Extended Bose–Hubbard model on the kagome lattice at filling 1/3

Each site of the infinite kagome lattice (corner-sharing triangles) holds any number of bosons, n = b†b. A site has 4 neighbours.
H = −Σ_⟨ij⟩ K_ij + (1/3) Σ_⟨ij⟩ n_i n_j + Σ u_i, with K_ij = b_i†b_j + h.c. and u = 3n(n − 1).
Bound e, the lowest energy per site at mean density ⟨n⟩ = 1/3.

Bounds and percentage ranges are rounded outwards (lower ends down, upper ends up). Gaps and other percentages come from the printed numbers.

Anderson's bound writes H as a sum of overlapping cluster Hamiltonians h, each at least its lowest level. A chemical potential handles the density: replacing u by v = u + 4n shifts e by 4/3. Each h conserves N = Σ n, so small N can be diagonalized (levels at or near the minimum are rounded down, to certified floors). For the tail of large N, h is bounded by a sum of one-site floors, since ±K_ij ≤ n_i + n_j, and n_i n_j ≥ 0.
A bond has h = −K₁₂ + (1/3)n₁n₂ + ¼(v₁ + v₂). On |1, 1⟩, |2, 0⟩ (symmetrized) it is [7/3, −2; −2, 7/2]. For N = 0…2 the lowest levels are 0, −0.0001, 0.833. For whole n the floor is 0.75n² − 0.75n ≥ 0 on each end, so h ≥ 0 for all N. So e ≥ −4/3 + 2 × (−0.0001) ≥ −1.334.

For the star of bonds around a site, let h be 0.55u + 1.47n at the centre, plus the mean of 0.45u + 1.4n − 2K + (2/3)n n_centre over its 4 neighbours. For N = 0…6 the lowest levels are 0, −0.2362, −0.2357, −0.066, 0.263, 0.771, 1.464. For whole n the floor is 1.65n² − 2.18n ≥ 0.6n − 1.13 on the centre and 0.3375n² − 0.4875n ≥ 0.6n − 0.825 on each of 4 tips, so h ≥ 0.6N − 4.43, which is at least −0.23 from N = 7 on. The stars add up to H with u replaced by u + 2.87n, so e ≥ −287/300 − 0.2362 ≥ −1.193.

Trial states bound e from above. The best Gutzwiller product of one-site states that was found has probabilities P(0), P(1), … ≈ 0.687, 0.294, 0.019, <0.001, … with |⟨b⟩| = 0.56. From its unrounded amplitudes, on-site energy 0.1214, neighbours' interaction 0.0741 and hopping −1.2541 give e ≤ −1.058. Products of clusters of 2 sites, holding 1/4 of the bonds, give −1.065. Those of 3 sites, holding 1/2 of the bonds, give −1.076.

In the table, a cluster's bonds first have equal weights within a class, each with its share of its ends. Then each u, n, K_ij and n_i n_j gets its own weight. The chemical potential is optimized for every entry. Sectors up to the listed N are certified one by one, on symmetric states, which hold the lowest level by Perron–Frobenius. A double star is a bond and every bond that touches it. A star's rim is the bonds among its tips. 'With all neighbours' adds every adjacent site, and all bonds among them. Gaps from the reweighted bounds to −1.076 are relative to T = 1.25, the size of the hopping energy in the cluster product.
clusters | sites | N ≤ | states in the largest sector | e ≥ (equal) | e ≥ (reweighted) | gap | seconds
bonds | 2 | 24 | 13 | −1.334 | −1.334 | 21% | 0.06
triangles | 3 | 4 | 4 | −1.334 | −1.334 | 21% | 0.03
stars | 5 | 6 | 27 | −1.194 | −1.193 | 9.4% | 0.07
stars with their rims | 5 | 6 | 43 | −1.203 | −1.192 | 9.3% | 0.1
double stars | 7 | 12 | 3322 | −1.172 | −1.165 | 7.1% | 2
bonds with all neighbours | 7 | 12 | 3322 | −1.183 | −1.165 | 7.1% | 2
triangles with all neighbours | 9 | 15 | 18232 | −1.180 | −1.153 | 6.2% | 7

Once averaged over the lattice's symmetries, a state has the same ⟨n⟩, ⟨u⟩ and ⟨K⟩ throughout each class, and reweighting exploits that. The optimum of the equally weighted triangles with all neighbours has these uncertified averages:
part | averages | its best share of the class's u or K
α: 3 sites of degree 4 | ⟨n⟩ = 0.33, ⟨u⟩ = 0.073 | 0.83
β: 6 sites of degree 2 | ⟨n⟩ = 0.34, ⟨u⟩ = 0.041 | 0.17
3 bonds α–α | ⟨K⟩ = 0.58 | 0.59
6 bonds α–β | ⟨K⟩ = 0.64 | 0.41
3 bonds β–β | ⟨K⟩ = 0.67 | <0.01
After reweighting, ⟨u⟩ = 0.077 on sites and ⟨K⟩ = 0.64 to 0.65 on bonds. Leaving the weights of n, of u or of the bonds unoptimized gives −1.159, −1.161 or −1.177. With all weights free, also making equivalent sites agree on every P(n) up to n = 4 adds nothing visible. At the reweighted optimum (−1.153) the 9-site cluster has N = 3, and P(n) ≈ 0.679, 0.308, 0.013, <0.001, … on a site of degree 4, against 0.685, 0.298, 0.017, <0.001, … in the cluster product. Thus −1.153 ≤ e ≤ −1.076, and the Gutzwiller bound is too high by 1.4% to 7.6% of T.

With the hopping scaled by s, using reweighted bonds with all neighbours:
s | e ≥ | Gutzwiller e ≤ | its largest |⟨b⟩|
1/4 | −0.238 | −0.170 | 0.51
1/2 | −0.536 | −0.449 | 0.54
3/4 | −0.847 | −0.748 | 0.55
5/4 | −1.487 | −1.374 | 0.56
3/2 | −1.812 | −1.695 | 0.57
2 | −2.467 | −2.343 | 0.57
As e is concave in s, the true hopping energy at s = 1 is at least (−2.467 + 1.076)/1 = −1.391 and at most (−1.076 + 0.238)/0.75 < −1.117.